The one-dimensional soft-Coulomb model of [He–He–H–H]²⁺

Four electrons on a continuous line repel by w(r) = 1/√(r² + 0.5625), in atomic units. Fixed nuclei of charges 2, 2, 1 and 1 at x = −4.25, −1.75, 1.25 and 4.25 attract each with v(x) = −2/√((x + 4.25)² + 0.5625) − 2/√((x + 1.75)² + 0.5625) − 1/√((x − 1.25)² + 0.5625) − 1/√((x − 4.25)² + 0.5625). E is the lowest singlet, and E′ the lowest triplet. Nuclear repulsion is not included.

Bounds, including those on v and orbital energies, are rounded outwards (lower ones down, upper ones up). Gaps come from the printed numbers.

Cutting the line at ±11 with Neumann conditions can only lower E, and v ≥ −0.657 outside. With one, two, three or four electrons out there, their repulsion dropped and the rest bounded as below, the energy is at least −7.761 − 0.657 = −8.418, −5.933 − 2 × 0.657 = −7.247, −3.315 − 3 × 0.657 = −5.286 or −4 × 0.657 = −2.628. So a lower bound for |x| < 11 holds on the whole line, up to −8.418.

At the nuclei, v(−4.25) = −8/3 − 2/√6.8125 − 1/√30.8125 − 1/√72.8125 = −3.730, v(−1.75) = −2/√6.8125 − 8/3 − 1/√9.5625 − 1/√36.5625 = −3.922, v(1.25) = −2/√30.8125 − 2/√9.5625 − 4/3 − 1/√9.5625 = −2.664 and v(4.25) = −2/√72.8125 − 2/√36.5625 − 1/√9.5625 − 4/3 = −2.222. Inside the cuts, orbitals 1 to 5 have energies of at least −3.315, −2.918, −2.312, −2.001, −1.763. Dropping w gives E ≥ −2 × 3.315 − 2 × 2.918 = −12.466.

A preliminary trial state gives E ≤ −9.17. Bazley's inequality w ≥ P[P(w + c)⁻¹P]⁻¹P − c holds for any projection P and shift c > 0. If P keeps the orbital products with energy under the cutoff −9.17 + 6c, all others stay at or above −9.17, and a finite matrix gives the bound. Projected singly, the pairs in the orbitals (1,1,2,2), even or odd under exchange, would trade means for harmonic means:
pair | number | ⟨w⟩ | 1/⟨1/(w + 0.02)⟩ − 0.02
(1,1) even | 1 | 0.818 | 0.671
(1,2) odd | 3 | 0.671 − 0.208 ≈ 0.463 | 0.409
(1,2) even | 1 | 0.671 + 0.208 ≈ 0.879 | 0.731
(2,2) even | 1 | 0.719 | 0.515
First order is about −12.466 + 0.818 + 3 × 0.463 + 0.879 + 0.719 ≈ −8.661. The cutoff −9.05 keeps 109 singlets and gives −9.212. The best trial state's main configurations in the first eight orbitals have these uncertified weights.
orbitals | energy | in that matrix's lowest state | in the best trial state
(1,1,2,3) | −2 × 3.315 − 2.918 − 2.312 = −11.860 | 0.3996 | 0.4003
(1,1,2,4) | −2 × 3.315 − 2.918 − 2.001 = −11.549 | 0.2907 | 0.2862
(1,1,2,5) | −2 × 3.315 − 2.918 − 1.763 = −11.311 | 0.1089 | 0.1043
(1,1,2,2) | −2 × 3.315 − 2 × 2.918 = −12.466 | 0.1040 | 0.1006
(1,2,2,3) | −3.315 − 2 × 2.918 − 2.312 = −11.463 | 0.0291 | 0.0296
(1,2,3,3) | −3.315 − 2.918 − 2 × 2.312 = −10.857 | 0.0097 | 0.0113
(1,2,3,5) | −3.315 − 2.918 − 2.312 − 1.763 = −10.308 | 0.0093 | 0.0106
all others | – | 0.0487 | 0.0571

Rayleigh–Ritz with walls at ±11 gives upper bounds, and gaps are relative to w's effect, 3.29.
c | cutoff | Neumann states | lower | upper | gap | time
0.02 | −9.05 | 109 | −9.212 | −9.172 | 1.2% | 60 ms
0.2 | −7.97 | 307 | −9.193 | −9.176 | 0.52% | 0.12 s
0.5 | −6.17 | 1232 | −9.1837 | −9.1789 | 0.15% | 0.86 s
So −9.1837 ≤ E ≤ −9.1789. Removing electrons in turn (the least spin is lowest, by Lieb–Mattis) leaves [He–He–H–H]³⁺ in [−7.7588, −7.7556], costing 1.4201 to 1.4281, then [He–He–H–H]⁴⁺ in [−5.93260, −5.93259], costing 1.82300 to 1.82621, then [He–He–H–H]⁵⁺ in [−3.31473, −3.31472], costing 2.61786 to 2.61788.

The same method encloses the other state.
state | bound without w (inside the cuts) | main orbitals and weight | lower | upper | minus E
lowest triplet | −11.860 | (1,1,2,3), 43% | −9.1615 | −9.1567 | [0.0174, 0.0270]

Moving the four nuclei gives:
spacings | nuclear repulsion | that plus E | E′ − E (≥ 0 by Lieb–Mattis)
1.5, 2, 2 | 5.2001 | [−5.7701, −5.7639] | [0.1140, 0.1352]
2, 2.5, 2.5 | 4.1401 | [−5.806, −5.794] | [0.039, 0.063]
2.5, 3, 3 | 3.42811 | [−5.7556, −5.7507] | [0.0174, 0.0270]
3, 3.5, 3.5 | 2.9208 | [−5.7061, −5.6964] | [0, 0.0229]
4, 4.5, 4.5 | 2.2499 | [−5.634, −5.617] | [0, 0.020]
So along this path the total has a local minimum between (1.5, 2, 2) and (2.5, 3, 3).